Five strictly correlated electrons in an exponential dot

In the continuous plane, five electrons have a density ρ ∝ exp(−2r). Pairs at distance d repel with w = exp(−d/5)/d. V is the least mean repulsion of any plan, a joint distribution of the 5 positions with density ρ.

Bounds on V are rounded outwards (lower ones down, upper ones up), and percentages come from the printed numbers unless stated otherwise.

A first bound uses only ∫r²ρ = 5·1.5 = 7.5. As Σ_{i<j} d² = 5Σ|r_i|² − |Σr_i|², the mean d² of the 10 pairs is at most (1/2)·7.5 = 3.75, and since w is falling and convex in d², V is at least 10 times w at that d²: V ≥ 3.50.

Upper bounds. The mean number N(r) within r is 1, 2, … at r = 0.412, 0.688, 1.01, 1.50. Cut ρ into 2000 thin annuli of equal weight, deal them into 400 equally likely configurations, optimize each one's angles and rotate it at random. Placing electrons at N(r) = t, 1 + t, 2 + t, … for 0 < t < 1 gives V ≤ 5.6285, the zigzag t, 2 − t, 2 + t, 4 − t, 4 + t gives 5.5028, and annealing the deal gives 5.4899 (9 s).

Lower bounds. Suppose w ≥ g = u(r) + u(r′) + Σ_{l≤L} K_l(r, r′) cos lθ at all radii and mutual angles θ, where each kernel K_l is positive semidefinite. Summed over all pairs and self-pairs, its term is a sum of squared multipole moments, which average at least those of ρ (zero for l > 0). So V ≥ 4∫ρu + ½∬ρρK₀ − ½Σ∫ρK_l(r, r). A semidefinite program finds g in 18 radial splines, and interval arithmetic checks it everywhere, lowering it slightly where needed. Gaps to the best plan are relative to its repulsion:
L | unknowns | V ≥ | gap | time | g at r = r′ = 0.84
0 | 171 | 4.4326 | 19% | 4 s | 0.425
1 | 342 | 5.3743 | 2.1% | 5 s | 0.644 + 0.269 cos θ
2 | 513 | 5.4761 | 0.25% | 5 s | 0.736 + 0.385 cos θ + 0.074 cos 2θ
3 | 684 | no gain | 0.25% | 8 s | 0.737 + 0.385 cos θ + 0.074 cos 2θ
4 | 855 | 5.4764 | 0.25% | 9 s | 0.736 + 0.384 cos θ + 0.074 cos 2θ
Terms of g under 0.0005 in size are left out.

So 5.4764 ≤ V ≤ 5.4899. What follows is uncertified. In the best plan, multipole fluctuations account for 7% of the unrounded gap (l = 0), 21% (l = 1), 14% (l = 2), 3% (l = 3) and 3% (l = 4). The rest is any other l, w − g on the plan's pairs, and discretization.

The bound's derivative approximates the Kantorovich potential v = δV/δρ; a trap −v would balance the repulsion. The last three columns are averages over the best plan, for an electron at r and for the count within r:
r | N(r) | ρ | v − v(2.5) | outward force | distance to nearest neighbour | count's variance
0.16 | 0.21 | 2.3 | 3.34 | 1.4 | 0.82 | 0.16
0.3 | 0.61 | 1.7 | 3.11 | 2.0 | 0.79 | 0.24
0.43 | 1.06 | 1.3 | 2.83 | 2.3 | 0.78 | 0.06
0.56 | 1.54 | 1.0 | 2.53 | 2.5 | 0.82 | 0.30
0.7 | 2.04 | 0.78 | 2.19 | 2.4 | 0.84 | 0.36
0.84 | 2.50 | 0.59 | 1.88 | 2.1 | 0.91 | 0.30
1 | 2.97 | 0.43 | 1.56 | 1.9 | 1.0 | 0.10
1.2 | 3.46 | 0.29 | 1.22 | 1.6 | 1.2 | 0.28
1.4 | 3.84 | 0.19 | 0.929 | 1.3 | 1.3 | 0.34
1.8 | 4.37 | 0.087 | 0.489 | 0.91 | 1.6 | 0.27
2.5 | 4.80 | 0.021 | 0 | 0.51 | 2.2 | 0.16

How closely the rounded series for g follow w at r = r′ = 0.84 (rounded and not yet lowered, they can slightly exceed it):
θ | w | L = 1 | L = 2 | L = 4
15° | 4.365 | 0.904 | 1.172 | 1.171
30° | 2.108 | 0.877 | 1.106 | 1.106
45° | 1.368 | 0.834 | 1.008 | 1.008
60° | 1.006 | 0.779 | 0.892 | 0.891
75° | 0.797 | 0.714 | 0.772 | 0.771
90° | 0.664 | 0.644 | 0.662 | 0.662
105° | 0.575 | 0.574 | 0.572 | 0.573
120° | 0.514 | 0.510 | 0.507 | 0.507
150° | 0.445 | 0.411 | 0.440 | 0.440
180° | 0.425 | 0.375 | 0.425 | 0.426

Each program's dual is a relaxed pair distribution. In any plan 5 + 2⟨Σ_{i<j} cos lθ⟩ is a mean square, but these distributions need to keep it nonnegative only for l ≤ L:
l | L = 1 | L = 2 | L = 4 | plan
1 | 0.5 | 0.6 | 0.5 | 0.8
2 | −8 | 1.4 | 1.4 | 0.7
3 | 15 | 4 | 2.6 | 1.2
4 | 10 | 14 | 14 | 15
5 | −0.3 | 2.1 | −1.2 | 1.7
6 | 6 | 8 | 8 | 5

Some of the plan's configurations, as radii and angles from the outermost, with their repulsion before rounding:
1.4 at 0°, 1.1 at 91°, 0.97 at 271°, 0.73 at 179°, 0.11 at 14°: repulsion 5.84
1.6 at 0°, 1.4 at 98°, 0.76 at 277°, 0.65 at 181°, 0.20 at 38°: repulsion 5.68
1.8 at 0°, 1.5 at 106°, 0.67 at 282°, 0.60 at 184°, 0.27 at 47°: repulsion 5.55
2.6 at 0°, 1.1 at 100°, 0.89 at 275°, 0.45 at 183°, 0.33 at 14°: repulsion 5.27
1.9 at 0°, 1.8 at 124°, 0.57 at 294°, 0.53 at 189°, 0.38 at 59°: repulsion 5.34